Shooting with a truncated series for a linear-plus-quadratic potential in two dimensions

(a) A particle in two dimensions has H = −∇² + V with V = r²/10 + r (ħ²/2m = 1). E₀ is its lowest energy. Enclose E₀ with a few terms of a Taylor series.
(b) E₀ is its lowest energy with angular momentum ℓ = 1. The rest is as in (a).

Bounds are rounded outwards (lower ones down, upper ones up). Gaps and percentages come from the rounded numbers as printed.

(a) The ground state has no node, so work among radial states. Here ∇²ψ = ψ″ + ψ′/r, with weight r.

Solve (H − E)Pφ = 0 by a series P = Σcₙrⁿ with c₀ = 1, and cut it off, leaving (H − E)Pφ = Rφ. If P > 0 and R ≥ 0, Barta's inequality gives E₀ ≥ E. If R ≤ 0 up to a first zero of P, then Pφ cut off there is a trial state, and E₀ ≤ E.

With E = 5/3 and φ = e^(−r), n²cₙ = (2n − 1)cₙ₋₁ − (8/3)cₙ₋₂ + cₙ₋₃ + (1/10)cₙ₋₄. So c₁ = 1, c₂ = (3 − 8/3)/4 = 1/12, c₃ = (5/12 − 8/3 + 1)/9 = −5/36, c₄ = (−35/36 − 2/9 + 1 + 1/10)/16 = −17/2880 and c₅ = (−17/320 + 10/27 + 1/12 + 1/10)/25 = 173/8640. Stopping there,
  P = 173r⁵/8640 − 17r⁴/2880 − 5r³/36 + r²/12 + r + 1 = (r − 3)²(173r³/8640 + 329r²/2880 + 5r/27 + 1/9) + 313r³/1728 + 53r²/960 > 0
  R = 173r⁷/86400 + 1679r⁶/86400 − 1897r⁵/25920 + 911r⁴/8640 = r⁴(r − 2)²(173r/86400 + 911/34560) + 187r⁶/172800 + 1571r⁵/64800 ≥ 0
so E₀ ≥ 5/3 > 1.66.

With E = 5/2 and φ = e^(−r), n²cₙ = (2n − 1)cₙ₋₁ − (7/2)cₙ₋₂ + cₙ₋₃ + (1/10)cₙ₋₄. So c₁ = 1, c₂ = (3 − 7/2)/4 = −1/8 and c₃ = (−5/8 − 7/2 + 1)/9 = −25/72. Stopping there,
  P(2) = 1 + 2 − 1/2 − 25/9 < 0
  −R = 5r⁵/144 + 259r⁴/720 − 857r³/720 + 643r²/720 = r²(r − 3/2)²(5r/144 + 61/180) + (1/8)r²(r − 1)² + r²(1/180 − r/576) ≥ 0 up to r = 2
so E₀ ≤ 5/2 = 2.5.

So 1.66 ≤ E₀ ≤ 2.50, a gap of 44% of the zero-point energy. Numerically (uncertified) E₀ ≈ 1.897. On the same scale the lower bound misses it by 12%, and the upper by 32%.

(b) Writing ψ = re^(iθ)f(r) makes f a radial function in 4 dimensions, with ∇²f = f″ + 3f′/r and weight r³.

With E = 11/4 and φ = e^(−3r/2), n(n + 2)cₙ = (3n + 3/2)cₙ₋₁ − 5cₙ₋₂ + cₙ₋₃ + (1/10)cₙ₋₄. So c₁ = (9/2)/3 = 3/2 and c₂ = (45/4 − 5)/8 = 25/32. Stopping there,
  P = 25r²/32 + 3r/2 + 1 > 0
  R = 5r⁴/64 + 149r³/160 − 369r²/160 + 109r/64 = (136161/174400)r(r − 545/369)² + 5r⁴/64 + 26249r³/174400 ≥ 0
so E₀ ≥ 11/4 = 2.75.

With E = 18/5 and φ = e^(−3r/2), n(n + 2)cₙ = (3n + 3/2)cₙ₋₁ − (117/20)cₙ₋₂ + cₙ₋₃ + (1/10)cₙ₋₄. So c₁ = (9/2)/3 = 3/2, c₂ = (45/4 − 117/20)/8 = 27/40, c₃ = (567/80 − 351/40 + 1)/15 = −11/240 and c₄ = (−99/160 − 3159/800 + 3/2 + 1/10)/24 = −1187/9600. Stopping there,
  P(4) = 1 + 6 + 54/5 − 44/15 − 2374/75 < 0
  −R = 1187r⁶/96000 + 1231r⁵/9600 − 143039r⁴/192000 + 6061r³/6400 = (1187/96000)r⁴(r − 2)² + (2843/16000)r³(r − 9/4)² + 329r⁴/64000 + 12157r³/256000 ≥ 0 up to r = 4
so E₀ ≤ 18/5 = 3.6.

So 2.75 ≤ E₀ ≤ 3.60, a gap of 26% of the height above the bottom of the well. Numerically (uncertified) E₀ ≈ 3.245. On the same scale the lower bound misses it by 15%, and the upper by 11%.